A one-dimensional mixture of three Bose gases with contact repulsion

Spinless particles fill an infinite line, with ħ = 1, total density 1 and pair potentials λc δ(x − x′). We bound the ground-state energy per particle, E, at λ = 0.02, 0.2, 1 and 10.

Species | Density | Mass | c with A | c with B | c with C
A (boson) | 0.3 | 1 | 2 | 2 | 3
B (boson) | 0.2 | 2 | 2 | 6 | 3
C (boson) | 0.5 | 2 | 3 | 3 | 3

Bounds on E and e(γ) are rounded outwards (lower ones down, upper ones up). Gaps come from the printed numbers.

A Lieb–Liniger gas of density n, inverse mass μ and coupling g has the energy density μn³e(γ)/2, with γ = g/(μn). Here e rises from γ at weak coupling to π²/3, and is enclosed from its integral equation, at the unrounded γ. The lowest state of any symmetry is bosonic, so this is a lower bound for any set of species that share μ and g. Split H into such pieces, where the μ's of those that hold a species add to at most its 1/mass, and the g's of those that hold a pair to at most its λc. The pieces' energies add to a lower bound.

λ | Piece | n | μ | g | γ | e(γ) ≥ | Energy
0.02 | ABC | 1 | 0.33 | 0.04 | 0.121 | 0.10425 | 0.017201
0.02 | BC | 0.7 | 0.11 | 0.02 | 0.260 | 0.20790 | 0.003922
0.02 | B | 0.2 | 0.06 | 0.06 | 5.00 | 1.7688 | 0.000425
So E ≥ 0.02154. Unused coupling: AC 0.02.
0.2 | ABC | 1 | 0.39 | 0.4 | 1.03 | 0.6516 | 0.12706
0.2 | BC | 0.7 | 0.11 | 0.2 | 2.60 | 1.240 | 0.02339
So E ≥ 0.1504. Unused coupling: AC 0.2, BB 0.6.
1 | ABC | 1 | 0.45 | 2 | 4.44 | 1.671 | 0.3760
1 | BC | 0.7 | 0.05 | 1 | 28.6 | 2.875 | 0.0247
So E ≥ 0.400. Unused coupling: AC 1, BB 3.
10 | ABC | 1 | 0.5 | 18.7 | 37.4 | 2.965 | 0.7413
10 | A | 0.3 | 0.5 | 1.3 | 8.67 | 2.206 | 0.0149
So E ≥ 0.756. Unused coupling: AB 1.3, AC 11.3, BB 41.3, BC 11.3, CC 11.3.

From above, a group of species shares one Lieb–Liniger wavefunction, with μ averaged over its particles and g over its pairs. Groups that overlap are independent, and add the mean field λc n n′ for each two of their species. Separate domains divide the line; n is then the density inside one, and its energy is weighted by its share.

λ | Group | Domain (share) | n | μ | g | γ | e(γ) ≤ | Energy
0.02 | A | 1 (0.48) | 0.625 | 1 | 0.04 | 0.0640 | 0.057395 | 0.003363
0.02 | B | 1 (0.48) | 5/12 | 0.5 | 0.12 | 0.576 | 0.41173 | 0.003574
0.02 | C | 2 (0.52) | 25/26 | 0.5 | 0.06 | 0.125 | 0.10711 | 0.012379
Mean field adds 0.005000, so E ≤ 0.02432.
0.2 | A | 1 (0.49) | 30/49 | 1 | 0.4 | 0.653 | 0.4566 | 0.02567
0.2 | B | 1 (0.49) | 20/49 | 0.5 | 1.2 | 5.88 | 1.903 | 0.01585
0.2 | C | 2 (0.51) | 50/51 | 0.5 | 0.6 | 1.22 | 0.7443 | 0.08942
Mean field adds 0.04898, so E ≤ 0.1800.
1 | A | 1 (0.29) | 30/29 | 1 | 2 | 1.93 | 1.0271 | 0.1649
1 | BC | 2 (0.71) | 70/71 | 0.5 | 159/49 | 6.58 | 1.9935 | 0.3391
So E ≤ 0.504.
10 | A | 1 (0.34) | 15/17 | 1 | 20 | 22.7 | 2.782 | 0.3249
10 | BC | 2 (0.66) | 35/33 | 0.5 | 1590/49 | 61.2 | 3.086 | 0.6075
So E ≤ 0.933.

Method | λ = 0.02 | λ = 0.2 | λ = 1 | λ = 10
E ≥, pieces of one species (0.02 s per λ) | 0.00905 | 0.0524 | 0.109 | 0.147
E ≥, pieces of up to two species (0.06 s) | 0.01611 | 0.1048 | 0.258 | 0.464
E ≥, pieces of up to three species (0.07 s) | 0.02154 | 0.1504 | 0.400 | 0.756
E ≤, all independent | 0.02647 | 0.2265 | 0.980 | 8.848
E ≤, one group | 0.02558 | 0.1908 | 0.546 | 0.980
E ≤, all apart | 0.02707 | 0.1908 | 0.516 | 0.936
E ≤, best grouping | 0.02432 | 0.1800 | 0.504 | 0.933
best gap/upper bound | 11% | 16% | 21% | 19%